Three lower bounds compared for a sextic potential in two dimensions

(a) A particle in two dimensions has H = −∇² + V with V = 4r⁶ − 4r⁴ + 9r² (ħ²/2m = 1). E₀ is its lowest energy. Bound E₀ by a solvable potential, by a factorization and by Temple's inequality.
(b) As in (a), with V = 9r⁶ − 4r⁴ + 9r².

Bounds are rounded outwards (lower ones down, upper ones up), and energy variances are rounded up. Gaps, percentages and ratios of misses come from the rounded numbers as printed.

(a) The ground state has no node, so work among radial states. Here ∇²ψ = ψ″ + ψ′/r, with weight r.

The harmonic potential V₀ = 2025r²/256 has levels eₙ = (45/16)(4n + 2). Since
  V − V₀ = 4r⁶ − 4r⁴ + 279r²/256 = 4r²(r² − 1/2)² + 23r²/256 ≥ 0
min–max gives E₀ ≥ 45/8.

For real W(r), integrating ‖ψ′ + Wψ‖² by parts gives H = A†A + U, with A = d/dr + W and U = V + div W − W², where div W = W′ + W/r (it is enough to treat ψ that vanish near r = 0). As A†A ≥ 0, E₀ ≥ inf U, and a number lies under U if the difference can be written with no negative term. With W = kr³ + br² + ar, U = (4 − k²)r⁶ − 2bkr⁵ − (2ak + b² + 4)r⁴ − 2abr³ + (−a² + 4k + 9)r² + 3br + 2a, and inf U is largest near a = 3.16, b = −0.953 and k = 1.11. For W = r³ − 4r²/5 + 31r/10,
  div W = 4r² − 12r/5 + 31/5 and W² = r⁶ − 8r⁵/5 + 171r⁴/25 − 124r³/25 + 961r²/100
  U = 3r⁶ + 8r⁵/5 − 271r⁴/25 + 124r³/25 + 339r²/100 − 12r/5 + 31/5
  U − 291/50 = (r − 9/10)²[(r − 1/3)²(3r² + 652r/81 + 38/9) + 77r³/81 + 3419r²/24300] + 809r³/182250 + 1829r²/270000 ≥ 0
so E₀ ≥ 291/50 = 5.82.

Let E₁ be the next level in this sector. The harmonic potential V₀ = 9r² has levels eₙ = 3(4n + 2). Since
  V − V₀ + 3/5 = 4r⁶ − 4r⁴ + 3/5 = (r² − 2/3)²(4r² + 4/3) + 1/135 ≥ 0
min–max gives E₁ ≥ 18 − 3/5 = 87/5. If E₁ ≥ ρ, then (H − E₀)(H − ρ) ≥ 0, so a state of mean energy η < ρ and variance σ² gives Temple's bounds η − σ²/(ρ − η) ≤ E₀ ≤ η.

For ψ = φ = e^(−5r²/3), (H − 20/3)ψ = (4r⁶ − 4r⁴ − 19r²/9)φ. Averaging over the normalized φ², ⟨rⁿ⁺²⟩/⟨rⁿ⟩ = 3(n + 2)/20, so ⟨r²⟩ = 3/10, ⟨r⁴⟩ = 9/50, ⟨r⁶⟩ = 81/500, ⟨r⁸⟩ = 243/1250, ⟨r¹⁰⟩ = 729/2500 and ⟨r¹²⟩ = 6561/12500. Then
  (ψ, (H − 20/3)ψ) = ⟨4r⁶ − 4r⁴ − 19r²/9⟩ = 81/125 − 18/25 − 19/30 = −529/750
  ‖(H − 20/3)ψ‖² = ⟨16r¹² − 32r¹⁰ − 8r⁸/9 + 152r⁶/9 + 361r⁴/81⟩ = 26244/3125 − 5832/625 − 108/625 + 342/125 + 361/450 = 136817/56250
so η = 20/3 − 529/750 = 4471/750 and σ² = 136817/56250 − (529/750)² < 1.94. Thus E₀ ≥ 4471/750 − 1.94/(87/5 − 4471/750) > 5.791.

So 5.820 ≤ E₀ ≤ 5.962, a gap of 2.4% of the zero-point energy. Numerically (uncertified) E₀ ≈ 5.9197. On the same scale the lower bounds 5.625, 5.820 and 5.791 miss it by 5.0%, 1.7% and 2.2%, and the upper by 0.71%. Here the factorization comes 0.1287/0.0997 ≈ 1.3 times closer than Temple's inequality.

(b) The harmonic potential V₀ = 9r² has levels eₙ = 3(4n + 2). Since
  V − V₀ + 1/8 = 9r⁶ − 4r⁴ + 1/8 = 9r²(r² − 1/3)² + 2(r² − 1/4)² ≥ 0
min–max gives E₀ ≥ 6 − 1/8 = 47/8.

With W = kr³ + br² + ar, U = (9 − k²)r⁶ − 2bkr⁵ − (2ak + b² + 4)r⁴ − 2abr³ + (−a² + 4k + 9)r² + 3br + 2a, and inf U is largest near a = 3.49, b = −1.24 and k = 2.08. For W = 33r³/16 − 5r²/4 + 7r/2,
  div W = 33r²/4 − 15r/4 + 7 and W² = 1089r⁶/256 − 165r⁵/32 + 16r⁴ − 35r³/4 + 49r²/4
  U = 1215r⁶/256 + 165r⁵/32 − 20r⁴ + 35r³/4 + 5r² − 15r/4 + 7
  U − 32/5 = (r − 1/3)²[r(r − 4/5)²(1215r/256 + 2037/128) + (9529/1280)(r − 5/6)² + 391r/6400 + 985/27648] + (125/6912)(r − 82/75)² ≥ 0
so E₀ ≥ 32/5 = 6.4.

The harmonic potential V₀ = 16r² has levels eₙ = 4(4n + 2). Since
  V − V₀ + 23/6 = 9r⁶ − 4r⁴ − 7r² + 23/6 = 9r²(r² − 2/3)² + 8(r² − 11/16)² + 5/96 ≥ 0
min–max gives E₁ ≥ 24 − 23/6 = 121/6.

For ψ = (1 + 3r²/2)φ with φ = e^(−3r²), (H − 7)ψ = (27r⁸/2 + 3r⁶ − 89r⁴/2 + 33r²/2 − 1)φ. Averaging over the normalized φ², ⟨rⁿ⁺²⟩/⟨rⁿ⟩ = (n + 2)/12, so ⟨r²⟩ = 1/6, ⟨r⁴⟩ = 1/18, ⟨r⁶⟩ = 1/36, ⟨r⁸⟩ = 1/54, ⟨r¹⁰⟩ = 5/324, ⟨r¹²⟩ = 5/324, ⟨r¹⁴⟩ = 35/1944 and ⟨r¹⁶⟩ = 35/1458. Then
  ‖ψ‖² = ⟨9r⁴/4 + 3r² + 1⟩ = 1/8 + 1/2 + 1 = 13/8
  (ψ, (H − 7)ψ) = ⟨81r¹⁰/4 + 18r⁸ − 255r⁶/4 − 79r⁴/4 + 15r² − 1⟩ = 5/16 + 1/3 − 85/48 − 79/72 + 5/2 − 1 = −13/18
  ‖(H − 7)ψ‖² = ⟨729r¹⁶/4 + 81r¹⁴ − 2385r¹²/2 + 357r¹⁰/2 + 8209r⁸/4 − 2949r⁶/2 + 1445r⁴/4 − 33r² + 1⟩ = 35/8 + 35/24 − 1325/72 + 595/216 + 8209/216 − 983/24 + 1445/72 − 11/2 + 1 = 605/216
so η = 7 + (−13/18)/(13/8) = 59/9 and σ² = (605/216)/(13/8) − (4/9)² = 1607/1053. Thus E₀ ≥ 59/9 − (1607/1053)/(121/6 − 59/9) = 61567/9555 > 6.443.

So 6.443 ≤ E₀ ≤ 6.556, a gap of 1.7% of the zero-point energy. Numerically (uncertified) E₀ ≈ 6.5032. On the same scale the lower bounds 5.875, 6.400 and 6.443 miss it by 9.7%, 1.6% and 0.93%, and the upper by 0.81%. Here Temple's inequality comes 0.1032/0.0602 ≈ 1.7 times closer than the factorization.